A moment bootstrap for the spinless t–V model on the rectangular lattice at n = 3/8

Spinless fermions move on an infinite two-dimensional lattice. The bond vectors, in the lattice basis, are of two types:
  α (chains): (1,0), with t = 1, V = 3
  β (between chains): (0,1), with t = 0.3, V = 0.9
Each site has four bonds.

  H = Σ_bonds [−t T_ij + V n_i n_j],

with T_ij = c†_i c_j + h.c. and n_i = c†_i c_i. There are n = 3/8 fermions per site, and e is the ground-state energy per site. Which families of operators raise the lower bound on e most?

Bounds on e are rounded outwards (lower ones down, upper ones up), and a tiny safety margin can shift even round values. Gaps and percentages come from the rounded bounds.

For any operators O_a, the matrix ⟨O_a† O_b⟩ is positive semidefinite. The expectation values (moments) of a ground state averaged over the symmetries of H obey this. So the least energy of all symmetric moments that do, and that have the given density, is a lower bound, which a sum of squares certifies. Sites are named by position, so 10 is the site at (1,0). The equation of motion
  [c(11), H] = −[c(01) + c(21)] − 0.3 [c(10) + c(12)] + 3 [n(01) + n(21)] c(11) + 0.9 [n(10) + n(12)] c(11)
suggests which O to try.

Positive density matrices on single bonds, kept throughout, give e ≥ −0.9751. At that optimum the amplitudes g = ⟨c†_i c_j⟩ around a site have Σg² = 4 × 0.375² ≈ 0.563, above Pauli's limit ⟨n⟩(1 − ⟨n⟩) = 0.375 × 0.625 ≈ 0.234. Operators are taken from windows: those of radius 0 to 6, counted in bonds, around the site 00 hold 1, 5, 13, 25, 41, 61 and 85 sites. Taking as O every c_i and c†_i in the largest window gives −0.6113. With windows of radius 0, 1, 2, 3, 5 and 6 this bound is −0.9751, −0.7148, −0.6567, −0.6272, −0.6135 and −0.6113.

Upper bounds come from trial states. Uncorrelated sites, filled at random, have energy 351/640. A Hartree–Fock state in a doubled cell (densities that differ by up to 0.29 on equivalent sites) gives e ≤ −0.3109. Separate strips holding 3/4 of the bonds, in matrix-product states of bond dimension 120, give e ≤ −0.3753. A gap is the distance from a lower bound to −0.3753, relative to the energy 351/640 + 0.3753 ≈ 0.9237 gained over the uncorrelated sites.

Each round now tries every remaining family and keeps the best. One-site operators fill the window of radius 4, and the others that of radius 3, which has 36 bonds. Here a pair i, j is a bond; a triple i, j, k is any three connected sites; l is two bonds from i; ñ_i = n_i − ½. Adjoints are included. The 6-site ρ is the density matrix of the sites 00 01 10 11 20 21. A ground state also has ⟨[H, O]⟩ = 0, which is tried for number-conserving O of low degree whose equation needs no new moments. Trials above a size limit were skipped. Each entry is the rise of the rounded lower bound, in percent of the distance 0.2360 from −0.6113 to the upper bound, and 0 stands for anything under 0.05.
family | new moments at first | round 1 | round 2 | round 3 | round 4 | round 5
{n_i, c†_i c_j} | 198 | 20.3 | 3.2 | 2.7 | kept | kept
c_i c_j | 53 | 0 | 0 | 0 | 0 | 0
ñ_i c_j | 336 | 58.3 | kept | kept | kept | kept
ñ_i ñ_j | 52 | 0 | 0 | 0 | 0.6 | kept
c_i c_j c_k | 299 | 0 | 0 | 0 | 0 | 0
ñ_i c_l | 762 | 0 | not tried | not tried | not tried | not tried
6-site ρ | 139 | 47.6 | 7.7 | kept | kept | kept
⟨[H, O]⟩ = 0 | 0 | no equations | no equations | no equations | 0 | 0.3
Once {n_i, c†_i c_j} is in, the gain from ñ_i ñ_j grows from 0% to 0.6%. Most of what 6-site ρ offered in round 1 is also supplied by ñ_i c_j. Most of what {n_i, c†_i c_j} offered in round 1 is also supplied by ñ_i c_j.

In the ladder each row adds to those above it. The last columns are some uncertified means at one optimum. Sums and limits use their unrounded values.
added | moments | largest matrix | seconds for this solve alone | lower bound | gap | T_ij on α | n_i n_j on α | T_ij on β | n_i n_j on β | Σg² | Pauli's limit
bonds only | 5 | 2 | <0.1 | −0.9751 | 65% | 0.750 | 0.000 | 0.750 | 0.000 | 0.563 | 0.234
c_i | 93 | 85 | 0.2 | −0.6113 | 26% | 0.578 | 0.000 | 0.110 | 0.000 | 0.173 | 0.234
ñ_i c_j | 429 | 157 | 2 | −0.4737 | 11% | 0.524 | 0.008 | 0.072 | 0.053 | 0.140 | 0.234
6-site ρ | 543 | 157 | 3 | −0.4556 | 8.7% | 0.520 | 0.011 | 0.075 | 0.060 | 0.138 | 0.234
{n_i, c†_i c_j} | 719 | 157 | 3 | −0.4493 | 8.0% | 0.518 | 0.011 | 0.090 | 0.069 | 0.138 | 0.234
ñ_i ñ_j | 870 | 157 | 4 | −0.4480 | 7.9% | 0.519 | 0.011 | 0.091 | 0.071 | 0.139 | 0.234
⟨[H, O]⟩ = 0 | 870 | 157 | 4 | −0.4474 | 7.8% | 0.523 | 0.013 | 0.091 | 0.072 | 0.141 | 0.234
all the others at once | 2267 | 281 | 36 | −0.4337 | 6.3% | 0.514 | 0.013 | 0.086 | 0.074 | 0.136 | 0.234

From the bound −0.4474 after round 5, leaving out c_i costs 0.0370; ñ_i c_j costs 0.0345; 6-site ρ costs 0.0105; {n_i, c†_i c_j} costs 0.0082; ñ_i ñ_j costs 0.0018; ⟨[H, O]⟩ = 0 costs 0.0006.

The gap 0.0584 of the best bound splits among the terms of H by the difference of their uncertified means:
term | coefficient per site | mean in the bound | in the best trial state | part of the gap
T_ij on α bonds | −1 | 0.5144 | 0.5270 | −0.0126
n_i n_j on α bonds | 3 | 0.0132 | 0.0183 | 0.0153
T_ij on β bonds | −0.3 | 0.0857 | 0.0313 | 0.0163
n_i n_j on β bonds | 0.9 | 0.0742 | 0.1179 | 0.0393
These approximate parts add up to 0.0583.

Result: −0.4337 ≤ e ≤ −0.3753, a gap of 6.3%. The best mean-field energy found, −0.3109, is too high by 0.0644 to 0.1228.